Bounds from concavity in the ionic Hubbard model on a two-dimensional net with four-rings, 8-rings and three sites per cell at n = 1

Spin-½ electrons move on an infinite two-dimensional lattice with sites A, B and C in each cell. Each cell's bonds, with the far end's cell offset in brackets, are of three types:
  α: A–B
  β: B–C, B–C(1,1)
  γ: A–B(0,1), B–A(0,1)
Coordination numbers are 3 for A, 5 for B, and 2 for C.

  H = −Σ_bonds t T_ij + Σ_sites [(U/2) q_i² + ε q_i],

with T_ij = Σ_σ (c†_iσ c_jσ + h.c.) and q_i = n_i − 1. Here t = 1 and U = 6; ε = 3 on A and C; ε = −3 on B. There is n = 1 electron per site, and e is the ground-state energy per site. What do energy bounds at other values of U prove about w = ⟨∂H/∂U⟩ per site, in any ground state at U = 6?

Bounds on e and w are rounded outwards (lower ones down, upper ones up). Gaps come from the printed numbers.

Here w = (1/6)⟨q_i² on A⟩ + (1/6)⟨q_i² on B⟩ + (1/6)⟨q_i² on C⟩, averaged over equivalent terms. The ground state at U = 6 is a trial state at any other U, so e(U) ≤ e(6) + (U − 6)w. A lower bound at a larger U therefore limits w from below, and one at a smaller U from above.

Lower bounds come from Anderson's argument. In a symmetry-averaged state equivalent terms have equal means, so one cell of H − μ Σ q_i has the same mean as any cluster operator h with the same total coefficient for each type of term. That mean is at least the lowest level of h over all particle numbers. The coefficients are optimized on the sites A00 B00 C00 A01, and then on A00 B00 A01 B01 C01 A02 B02 C12, there with T_ij and S_i·S_j allowed on further pairs (S_i the spin at i), in 6 s a point. Sites are named by position, so B10 is site B of cell (1,0). Upper bounds are from mean-field states or strips in matrix-product states of bond dimension up to 64. The gap between the two is given relative to the energy that the upper bound gains over uncorrelated sites, filled at random so as to minimize just the on-site terms.

At U = 6, with sites numbered from 1 as listed, the coefficients on four sites, at μ = 0.6, round to
  h = −T_12 − 2 T_23 − 2 T_24 + 0.19 q_1² + 2.81 q_4² + 3 q_2² + 3 q_3² + 0.18 q_1 + 2.22 q_4 − 3.6 q_2 + 2.4 q_3.
With 0, 1, 2, … electrons the lowest levels are about 7.80, −0.03, −4.36, −4.487, −4.480, −4.03, −1.77, 3.79, 10.20. The proved minimum gives e ≥ −4.4875/3 ≥ −1.496. A separate certificate, not shown, has less rounded coefficients, and its own minimum over all particle numbers gives −1.494.

At U = 12, the coefficients on four sites, at μ = −0.99, round to
  h = −T_12 − 2 T_23 − 2 T_24 + 0.79 q_1² + 5.21 q_4² + 6 q_2² + 6 q_3² + 0.77 q_1 + 3.22 q_4 − 2.01 q_2 + 3.99 q_3.
The levels are about 12.03, 2.80, −1.23, −2.436, −2.442, −0.87, 4.01, 13.18, 23.97. The proved minimum gives e ≥ −2.4424/3 ≥ −0.815.

The table's other lower bounds, including all those on 8 sites, come from separate certificates that are not shown. Unless stated otherwise, what follows uses the better lower bound in each row.
U | lower bound, 4 sites | lower bound, 8 sites | upper bound | uncorrelated sites | gap
0 | −2.829 | −2.495 | – | – | –
1.5 | −2.440 | −2.087 | – | – | –
3 | −2.084 | −1.711 | −1.632 | −1.000 | 13%
4.5 | −1.767 | −1.377 | – | – | –
6 | −1.494 | −1.094 | −0.903 | 0 | 21%
9 | −1.081 | −0.697 | – | – | –
12 | −0.815 | −0.481 | −0.345 | 0 | 39%
18 | −0.530 | −0.290 | – | – | –
24 | −0.391 | −0.208 | – | – | –

The chords from U = 6 are:
  to 0: w ≤ (−0.903 + 2.495)/6 ≤ 0.266
  to 1.5: w ≤ (−0.903 + 2.087)/4.5 ≤ 0.264
  to 3: w ≤ (−0.903 + 1.711)/3 ≤ 0.270
  to 4.5: w ≤ (−0.903 + 1.377)/1.5 ≤ 0.316
  to 9: w ≥ (−0.697 + 0.903)/3 ≥ 0.068
  to 12: w ≥ (−0.481 + 0.903)/6 ≥ 0.070
  to 18: w ≥ (−0.290 + 0.903)/12 ≥ 0.051
  to 24: w ≥ (−0.208 + 0.903)/18 ≥ 0.038
So 0.070 ≤ w ≤ 0.264, from U = 12 and 1.5. The trial state has 0.204 (uncertified). With four sites the range is 0.031 to 0.321. The short chord to 9 is not the best, and over so small a step the gap 0.191 amounts to 0.064 in w.

At U = 3 the best chords go to 6 and 0: w ≥ (−1.094 + 1.632)/3 ≥ 0.179 and w ≤ (−1.632 + 2.495)/3 ≤ 0.288, against 0.268 in the trial state.
At U = 12 the best chords go to 24 and 9: w ≥ (−0.208 + 0.345)/12 ≥ 0.011 and w ≤ (−0.345 + 0.697)/3 ≤ 0.118, against 0.037 in the trial state.
Thus w falls by at least 0.061 from U = 3 to 12. Concavity also fills in the table: e(7.5) is at least the average of −1.094 and −0.697, so at least −0.896, and at most −0.903 + 1.5 × (0.264) ≤ −0.507.